Ground state of 15 particles with the Coulomb repulsion 1/r on an open cylinder

15 identical classical particles lie on the cylinder ρ = 1, 0 ≤ z ≤ 1 (ρ is the distance from the z axis). Each of the 105 pairs adds v = 1/r, with r the straight-line distance. Enclose the lowest energy E₀ over all configurations.

Bounds are rounded outwards (lower ones down, upper ones up). Gaps come from the printed bounds, and shares of the gap are rounded so that they add up.

The tangent in r² at r = 1.64 gives v ≥ 0.91463 − 0.11336r² (rounded outwards). All points lie in a ball of squared radius 1.25, so Σ_pairs r² ≤ 281.25, and E₀ ≥ 64.1. A regular 15-gon at ρ = 1 has the distances 0.416, 0.813, 1.176, 1.486, 1.732, 1.902, 1.989. Unrounded, they give v = 2.405, 1.229, 0.8507, 0.6728, 0.5774, 0.5257, 0.5028, so E₀ ≤ 101.5.

The best of 600 numerical descents (point group C1), with its particles grouped by place on the meridian, and with distances and energies from the unrounded positions:
particles | ρ | z | azimuths φ (°) | nearest r | Σv within
8 | 1 | 0 | 0 45 90 135 180 225 270 315 | 0.76 to 0.77 | 22.4391
7 | 1 | 1 | 10 62 113 164 216 267 319 | 0.87 | 16.1334
Pairs between rows add 35.9873. The total, verified and rounded up, gives E₀ ≤ 74.560.

Let K(x, x′) = Σ_m K_m(s, s′) cos m(φ − φ′), s being the place on the meridian. If each K_m is a positive semidefinite form in a few functions of s, then Σ_ij K, with i = j included, is a sum of squares. Subtracting it and sharing the one-body terms among the pairs gives E₀ ≥ 105 min [v − 2K(x, x′) + W(x) + W(x′)] with W = −K(x, x)/14. With functions adapted to the trial configuration above, a semidefinite program picks K at sampled positions, and the minimum is then bounded rigorously on small cells that cover all positions. Its dual, the relaxed optimum, is a pair distribution that no configuration need have. The table gives its (uncertified) particle count and mean z in zones cut midway between the rows above. Gaps are relative to 15a|v′(a)| = 19.5, with a = 0.768 the median nearest distance.
functions for m = 0, 1, … | relaxed optimum | lower bound | gap | seconds
3 2 1 | 7.43 at ≈0, 7.57 at 1 | 69.70 | 25% | 4.4
4 2 2 2 1 | 7.49 at ≈0, 7.51 at 1 | 73.44 | 5.7% | 4.1
5 3 3 3 3 2 2 | 7.5 at ≈0, 7.5 at 1 | 74.418 | 0.73% | 7.2
6 5 5 4 4 4 4 3 2 2 1 | 7.5 at ≈0, 7.5 at 1 | 74.429 | 0.67% | 7.1
8 7 6 6 6 6 6 5 5 4 4 3 3 2 1 | 7.5 at ≈0, 7.5 at 1 | 74.440 | 0.62% | 6.4

A harmonic costs nothing on a thin ring where its own sum vanishes. On the trial's largest row, the unrounded angles give Σ_ij cos m(φ − φ′) = 0.0003, 3×10⁻⁷, 0, 0, 0, 5×10⁻⁷, 0.02, 63.96, 0.03, 2×10⁻⁵, 2×10⁻⁸, 0, 0, 4×10⁻⁷ for m = 1 to 14. Of the best kernel's gap of 0.120 (with shares from unrounded values), 80% is the trial's Σ_ij K, led by m = 0 (76%) and m = 7 (4%). Passing from sampled positions to whole cells loses 1%, and the rest is pairs above the minimum.

The number n of particles with z < 0.5 is 8 in the trial and 7.5 in the best kernel's relaxed optimum. Once n is fixed, pairs with two, one or no particles there can have separate minima. For n = 8 a new kernel gives 28 × 0.740233 + 56 × 0.711659 + 21 × 0.664824 ≥ 74.540. One more kernel is made for n = 0 to 7 together and one for n = 9 to 15 together (14 s in all), and each n takes the best bound from any kernel, the earlier ones included:
n | E, at least
0 to 5 | 75.540
6 | 75.050
7 to 8 | 74.540
9 | 75.464
10 | 76.782
11 to 15 | 77.939
Bounds above 74.560 rule out all but n = 7 and 8 for a ground state. In all, 74.540 ≤ E₀ ≤ 74.560, a gap of 0.10% against the tangent's 54%.